Testing nine moments of four fermion modes

The c are fermion operators, and n = c†c. Does any state have these means?
  (a) ⟨n₂⟩ = 0.25, ⟨n₄⟩ = 0.3, ⟨n₁n₂⟩ = 0.15, ⟨n₁n₄⟩ = 0.05, ⟨n₂n₄⟩ = 0.05, ⟨n₁c†₂c₄⟩ = 0.15, ⟨n₂c†₁c₄⟩ = −0.25, ⟨n₂c†₃c₄⟩ = 0.15, ⟨c†₁c†₂c₄c₃⟩ = −0.2
  (b) ⟨n₂⟩ = 1, ⟨n₄⟩ = 0.15, ⟨n₁n₂⟩ = 0.45, ⟨n₁n₄⟩ = 0, ⟨n₂n₄⟩ = 0, ⟨n₁c†₂c₄⟩ = −0.3, ⟨n₂c†₁c₄⟩ = −0.2, ⟨n₂c†₃c₄⟩ = 0.1, ⟨c†₁c†₂c₄c₃⟩ = 0.25
  (c) ⟨n₂⟩ = 0.34, ⟨n₄⟩ = 0.42, ⟨n₁n₂⟩ = 0.08, ⟨n₁n₄⟩ = 0.32, ⟨n₂n₄⟩ = 0.08, ⟨n₁c†₂c₄⟩ = −0.16, ⟨n₂c†₁c₄⟩ = −0.08, ⟨n₂c†₃c₄⟩ = −0.12, ⟨c†₁c†₂c₄c₃⟩ = −0.04
  (d) ⟨n₂⟩ = 0.4, ⟨n₄⟩ = 0.7, ⟨n₁n₂⟩ = 0.2, ⟨n₁n₄⟩ = 0.7, ⟨n₂n₄⟩ = 0.05, ⟨n₁c†₂c₄⟩ = −0.2, ⟨n₂c†₁c₄⟩ = 0, ⟨n₂c†₃c₄⟩ = 0.45, ⟨c†₁c†₂c₄c₃⟩ = 0.2

(a) For A = x₁·n₂c₄ + x₂·c†₄c₂c₁ + x₃·n₄c₁ + x₄·n₄c₃ with real x, every state has ⟨A†A + AA†⟩ = xᵀMx ≥ 0 (the T2 condition). Here Mᵢⱼ is the real part of ⟨Oᵢ†Oⱼ + OⱼOᵢ†⟩, for the operators O in A. The given means are real, so the adjoint of each operator has the same mean:
  M₁₁ = ⟨n₂⟩; M₁₂ = 0; M₁₃ = −⟨n₂c†₁c₄⟩; M₁₄ = −⟨n₂c†₃c₄⟩
  M₂₂ = ⟨n₄⟩ + ⟨n₁n₂⟩ − ⟨n₁n₄⟩ − ⟨n₂n₄⟩; M₂₃ = ⟨n₁c†₂c₄⟩; M₂₄ = ⟨c†₁c†₂c₄c₃⟩
  M₃₃ = ⟨n₄⟩; M₃₄ = 0
  M₄₄ = ⟨n₄⟩
With the given numbers, M = [[0.25, 0, 0.25, −0.15], [0, 0.35, 0.15, −0.2], [0.25, 0.15, 0.3, 0], [−0.15, −0.2, 0, 0.3]]. No principal 2 × 2 minor is negative. Completing squares,
  20xᵀMx = (1/5)(5x₁ + 5x₃ − 3x₄)² + (3x₂ + x₃ + 3x₄)² − (1/2)(2x₂ + 13x₄)² + (797/10)x₄².

The squared forms are independent, so a negative coefficient makes xᵀMx negative for some x, and no state has these means. For example, A = n₂c₄ − n₄c₁ + n₄c₃ + c†₄c₂c₁ demands ⟨n₂⟩ + 3⟨n₄⟩ + ⟨n₁n₂⟩ − ⟨n₁n₄⟩ − ⟨n₂n₄⟩ − 2⟨n₁c†₂c₄⟩ + 2⟨n₂c†₁c₄⟩ − 2⟨n₂c†₃c₄⟩ + 2⟨c†₁c†₂c₄c₃⟩ ≥ 0, but 0.25 + 3·0.3 + 0.15 − 0.05 − 0.05 − 2·0.15 + 2·(−0.25) − 2·0.15 + 2·(−0.2) = −0.3.

(b) With the given numbers, M = [[1, 0, 0.2, −0.1], [0, 0.6, −0.3, 0.25], [0.2, −0.3, 0.15, 0], [−0.1, 0.25, 0, 0.15]]. Completing squares,
  20xᵀMx = (1/3)(4x₁ − 6x₂ + 3x₃)² + (1/3)(−2x₁ + 5x₂ + 3x₄)² + (1/30)(20x₁ + 17x₂)² − (539/30)x₂².

No state has these means: A = n₄c₁ − n₄c₃ + c†₄c₂c₁ demands 3⟨n₄⟩ + ⟨n₁n₂⟩ − ⟨n₁n₄⟩ − ⟨n₂n₄⟩ + 2⟨n₁c†₂c₄⟩ − 2⟨c†₁c†₂c₄c₃⟩ ≥ 0, but 3·0.15 + 0.45 + 2·(−0.3) − 2·0.25 = −0.2.

(c) With the given numbers, M = [[0.34, 0, 0.08, 0.12], [0, 0.1, −0.16, −0.04], [0.08, −0.16, 0.42, 0], [0.12, −0.04, 0, 0.42]]. Completing squares,
  50xᵀMx = (1/5)(5x₂ − 8x₃ − 2x₄)² + (1/17)(17x₁ + 4x₃ + 6x₄)² + (1/52445)(617x₃ − 392x₄)² + (9349/617)x₄².

No square has a negative coefficient, which proves nothing by itself. But the means are those of −2|1100⟩ + 4|1010⟩ + 4|1001⟩ + 3|0110⟩ − 2|0101⟩ + |0011⟩ (created in the order of the modes), of squared norm 50.

(d) With the given numbers, M = [[0.4, 0, 0, −0.45], [0, 0.15, −0.2, 0.2], [0, −0.2, 0.7, 0], [−0.45, 0.2, 0, 0.7]]. Completing squares,
  20xᵀMx = (2/7)(−2x₂ + 7x₃)² + (1/8)(8x₁ − 9x₄)² + (1/91)(13x₂ + 28x₄)² − (493/104)x₄².

No state has these means: A = n₂c₄ + n₄c₃ − c†₄c₂c₁ demands ⟨n₂⟩ + 2⟨n₄⟩ + ⟨n₁n₂⟩ − ⟨n₁n₄⟩ − ⟨n₂n₄⟩ − 2⟨n₂c†₃c₄⟩ − 2⟨c†₁c†₂c₄c₃⟩ ≥ 0, but 0.4 + 2·0.7 + 0.2 − 0.7 − 0.05 − 2·0.45 − 2·0.2 = −0.05.